Ground-state bootstrap of an anharmonic well in a magnetic field

A spinless particle of unit mass and charge moves in ℝ², with ħ = 1, in a uniform field B = 2 across the plane. H = ½(p − A)² + V, with A = ½B(−y, x) and
  V = 0.5x² + x⁴ + 0.5y² + 0.25x.
Bound the ground energy E₀ on both sides.

Bounds, including those on V and trial energies, are rounded outwards (lower ones down, upper ones up). Widths, growth factors and percentages come from the printed numbers, and keep two significant digits.

Expanded,
  H = 0.5p_x² + 0.5p_y² − xp_y + yp_x + x⁴ + x² + y² + 0.25x.
Means are averaged over the symmetry y → −y with complex conjugation. The equations of motion are
  i[H, x] = p_x + y
  i[H, y] = p_y − x
  i[H, p_x] = p_y − 4x³ − 2x − 0.25
  i[H, p_y] = −p_x − 2y
and stationarity gives
  O = y: ⟨p_y⟩ − ⟨x⟩ = 0
  O = p_x: ⟨p_y⟩ − 4⟨x³⟩ − 2⟨x⟩ − 0.25 = 0
  O = xy: ⟨xp_y⟩ + ⟨yp_x⟩ − ⟨x²⟩ + ⟨y²⟩ = 0
  O = xp_x: ⟨p_x²⟩ + ⟨xp_y⟩ + ⟨yp_x⟩ − 4⟨x⁴⟩ − 2⟨x²⟩ − 0.25⟨x⟩ = 0
  O = yp_y: ⟨p_y²⟩ − ⟨xp_y⟩ − ⟨yp_x⟩ − 2⟨y²⟩ = 0
No operator lowers the ground energy, so ⟨O†[H, O]⟩ ≥ 0:
  O = x − iy: −⟨xp_y⟩ + ⟨yp_x⟩ + ⟨x²⟩ + ⟨y²⟩ + 1 ≥ 0
  O = p_x + ip_y: −⟨p_x²⟩ − ⟨p_y²⟩ + 4⟨x³p_y⟩ + 2⟨xp_y⟩ − 2⟨yp_x⟩ + 0.25⟨p_y⟩ + 6⟨x²⟩ + 2 ≥ 0
  O = p_x − ip_y: ⟨p_x²⟩ + ⟨p_y²⟩ − 4⟨x³p_y⟩ − 2⟨xp_y⟩ + 2⟨yp_x⟩ − 0.25⟨p_y⟩ + 6⟨x²⟩ + 2 ≥ 0
  O = p_x − ix: −⟨p_x²⟩ + ⟨xp_y⟩ − ⟨yp_x⟩ − 4⟨x⁴⟩ + 4⟨x²⟩ − 0.25⟨x⟩ + 1.5 ≥ 0
  O = p_y − iy: −⟨p_y²⟩ + ⟨xp_y⟩ − ⟨yp_x⟩ − 2⟨y²⟩ + 1.5 ≥ 0

The lowest Landau level and V ≥ −0.029, which a sum of squares proves, give E₀ ≥ 0.971. With mixed moments, H equals 1.49 + v†Gv, where the positive pivots of G's Gaussian elimination show that it is a sum of squares:
  v = (p_y, ip_x, iy, x², x, 1), G = [0.5, −0.316, −0.702, 0, −0.5, 0; −0.316, 0.5, 0.5, −0.063, 0.87, 0.05; −0.702, 0.5, 1, −0.012, 0.806, 0.0094; 0, −0.063, −0.012, 1, 0, −0.271; −0.5, 0.87, 0.806, 0, 1.542, 0.062; 0, 0.05, 0.0094, −0.271, 0.062, 0.082], pivots ≈ 0.50, 0.30, 0.0038, 0.99, 0.0062, 0.0049
So E₀ ≥ 1.49.

By themselves, squares O†O with O above weight 2 add nothing, since their leading terms can't cancel. They count in the rows that impose both ⟨O†O⟩ ≥ 0 and ⟨O†[H, O]⟩ ≥ 0. The weights are 1 for x and 2 for y and each momentum. The table has the least and greatest ⟨H⟩ that the constraints allow, for all O up to a weight, from exactly checked semidefinite duals. The width between them is relative to E₀ − min V ≈ 1.63.

constraints | free moments | lower | upper | width | seconds
squares only | 11 | 1.49 | none | — | 0.009
both, weight 2 | 7 | 1.49 | 1.81 | 0.20 | 0.02
both, weight 3 | 15 | 1.60464 | 1.6145 | 0.0060 | 0.04
both, weight 4 | 24 | 1.6055955 | 1.605619 | 1.4×10⁻⁵ | 0.1
both, weight 5 | 42 | 1.60560034 | 1.60560083 | 3.0×10⁻⁷ | 0.4

A trial state with 46 oscillator states a mode gives E₀ ≤ 1.60560039. With constraints left out at weight 3, each bound's distance from the opposite end of the best interval, [1.60560034, 1.60560039], grows by the factor in brackets:

restriction | lower | upper
momenta appear in no product | 1.6018 (×4.0) | 1.81 (×23)
no O above weight 2 mixes variables | 1.6037 (×2.0) | 1.80 (×22)
⟨O†[H, O]⟩ ≥ 0 only to weight 2, stationarity kept | 1.49 (×120) | 1.81 (×23)
⟨O†O⟩ only to weight 2 | 1.595 (×11) | 1.81 (×23)

With ⟨H⟩ at most the trial state's energy, the constraints bound other means, beside uncertified values.

mean of | certified at weight 3 | an optimum with squares only
L = xp_y − yp_x | [0.0625, 0.0644] | 0.026
x² + y² | [0.6345, 0.6362] | 0.66
x | [−0.0763, −0.0703] | −0.059
x² − y² | [−0.1857, −0.1835] | −0.12

The trial states (x + iy)ᵐ exp(−(x² + y²)/4v) have energies
  m = 0: 0.25/v + 2v + 3v² ≤ 1.685 at v = 0.26
  m = 1: 0.5/v − 1 + 4v + 9v² ≤ 2.562 at v = 0.24
At B = 0, weight 3 and a trial state put the ground energy in [1.2943, 1.2955], so the diamagnetic shift is in [0.31010, 0.31131]. Keeping the zero-field state adds B²⟨x² + y²⟩/8 ≈ 0.3803, which is 22% above the shift's upper bound. In other fields, at weight 3:

B | E₀ | ⟨xp_y − yp_x⟩
1 | [1.376, 1.388] | [0.0382, 0.0428]
3 | [1.9342, 1.9410] | [0.073, 0.087]
4 | [2.3261, 2.3310] | [0.076, 0.091]